The Hartree–Fock weight in MgBe⁺, from energy moments

MgBe⁺ has a bond of 2.63 Å, with z pointing from Mg to Be. Ĥ is the Coulomb Hamiltonian of 3 electrons in all 26 cc-pVDZ orbitals outside a frozen core of 12 electrons, where Hartree–Fock (ROHF) fills 5σ² 6σ¹. Its rounded integrals define a finite-basis problem, not the continuum one. Energies are in mEh, with totals counted from E(ROHF) = −213.959 Eh. The lowest spin-averaged Fock levels are 5σ −561 (69% on Be), 6σ −312 (79% on Mg), 2π −153 (52% on Be), 7σ −148 (70% on Be), 3π −79 (54% on Mg) and 8σ −36. Percentages are uncertified weights of orbitals on atoms and, below, of vectors in excitations i → a of the ROHF determinant (only the largest are listed).

ψ is the lowest of 1628 ²A₁ states (in C₂v), with energy E₀. Bound w = |⟨Φ|ψ⟩|², for the ROHF determinant Φ, from its Lanczos coefficients a_k (diagonal) and b_k, which encode its energy moments, and a sharp floor under the second level. Bounds are rounded outwards. Widths are taken from the printed bounds; other table entries, intermediate steps and diagnostics use unrounded values.

As exceptions, (V/D)², the share of the variance and the share of the slack come from the printed numbers.

The second ²A₁ level (49% 6σ → 7σ), rounded down, is β = 16. A verified Cholesky factorization of Ĥ − β plus a rank-one term proves that only ψ lies below it (this step needs the whole matrix, and is not timed below). So w is Φ's whole weight below 16. These are the heaviest excitations in ψ, each with the norm V and mean energy D of its part of ĤΦ, and the first-order weight (V/D)² (all uncertified):
excitation | coupling V | energy D | (V/D)² | weight in ψ
5σ → 7σ | 35 | 231 | 0.023 | 0.036
6σ → 7σ | 0 | – | 0 | 0.020
5σ² → 2π² | 57 | 463 | 0.015 | 0.015
5σ² → 7σ² | 44 | 471 | 0.0087 | 0.0097
5σ 6σ → 2π 3π | 40 | 429 | 0.0087 | 0.0075

Their V² make up 23% of the variance, b₁² = 186.25². With a₁ = 0, Cantelli's inequality gives w ≥ 16²/(16² + 186.25²) ≈ 0.0073. Next, a₂ = 923.49, so the Ritz values are 461.745 ∓ √(461.745² + 186.25²) = −36.15 and 959.64. As E₀ is below the first, averaging (Ĥ − 959.64)² in Φ gives w ≤ (186.25² + 959.64²)/995.79² ≈ 0.964 (Gauss). For the other side, the pivots of the Lanczos matrix minus β start from d₁ = −16, with d₂ = 923.49 − 16 + 186.25²/16 = 3075.6. Closing the chain with a* = β + b₂²/d₂ = 16 + 520.05²/3075.6 = 103.9 makes β an eigenvalue, with the levels −187.9, 16 and 1199.3 (Gauss–Radau) and the lowest eigenvector (1, −1.0088, 1.7977). No spectrum with these moments has less weight below β (Chebyshev–Markov–Stieltjes), so w ≥ 1/(1 + 1.0088² + 1.7977²) ≈ 0.190.

Repeating this for 10 steps (12 ms to find a_k and b_k), the lowest levels also enclose E₀ (Lehmann, Ritz). The last column uses the uncertified w = 0.8613:
k | a_k | b_k | d_k | a* | E₀ ≥ | E₀ ≤ | w ≥ | w ≤ | width/(1 − w)
1 | 0 | 186 | −16 | −2152 | −2168.1 | 0 | 0.007 | 1 | 7.2
2 | 923 | 520 | 3076 | 104 | −187.9 | −36.1 | 0.190 | 0.964 | 5.6
3 | 1114 | 500 | 1010 | 263 | −81.0 | −47.0 | 0.523 | 0.929 | 2.9
4 | 1273 | 583 | 1010 | 352 | −59.3 | −49.8 | 0.750 | 0.914 | 1.2
5 | 1165 | 647 | 813 | 532 | −54.7 | −50.8 | 0.826 | 0.906 | 0.58
6 | 1122 | 681 | 590 | 801 | −53.7 | −51.5 | 0.846 | 0.898 | 0.37
7 | 1357 | 677 | 556 | 841 | −53.3 | −52.0 | 0.854 | 0.888 | 0.25
8 | 1384 | 669 | 544 | 840 | −53.13 | −52.50 | 0.858 | 0.879 | 0.15
9 | 1417 | 754 | 577 | 1002 | −53.07 | −52.74 | 0.860 | 0.872 | 0.087
10 | 1507 | 725 | 505 | 1059 | −53.05 | −52.89 | 0.8609 | 0.8669 | 0.043

At k = 3, 83% of the slack is in the lower bound, whose spectrum puts 0.43 at 16. The true second level has 0.049, and the heaviest excited levels have 0.049 at 16 (49% 6σ → 7σ), 0.010 at 352 (26% 5σ 6σ → 2π 3π) and 0.0086 at 425 (18% 5σ² 6σ → 2π² 7σ), uncertified. Lowering β to −19 or −39 would leave w ≥ 0.175 or 0.008. Knowing E₀ = −53.03 would give Eckart's w ≥ 16/69.03 ≈ 0.231, and Gordon's w ≤ 1/(1 + (53.03/186.25)²) ≈ 0.926, and then [0.704, 0.900] at k = 2, [0.825, 0.889] at k = 3 and [0.851, 0.879] at k = 4.

Varying Mg–Be, with new orbitals each time:
Mg–Be | b₁ | a₂ | b₂ | β | w ≥ (Cantelli) | w at k = 2 | w later | heaviest excitation
2.63 Å | 186 | 923 | 520 | 16 | 0.007 | [0.190, 0.964] | [0.8611, 0.8636] at k = 11 | 3.6% 5σ → 7σ
3.10 Å | 175 | 886 | 504 | 15 | 0.007 | [0.183, 0.965] | [0.8741, 0.8791] at k = 10 | 2.6% 5σ → 7σ
3.60 Å | 169 | 869 | 501 | 13 | 0.005 | [0.166, 0.967] | [0.8955, 0.8991] at k = 10 | 1.6% 5σ² → 3π²
4.20 Å | 165 | 866 | 505 | 14 | 0.007 | [0.169, 0.968] | [0.9053, 0.9080] at k = 8 | 3.0% 5σ² → 3π²

So w rises at each step from 2.63 Å to 4.20 Å.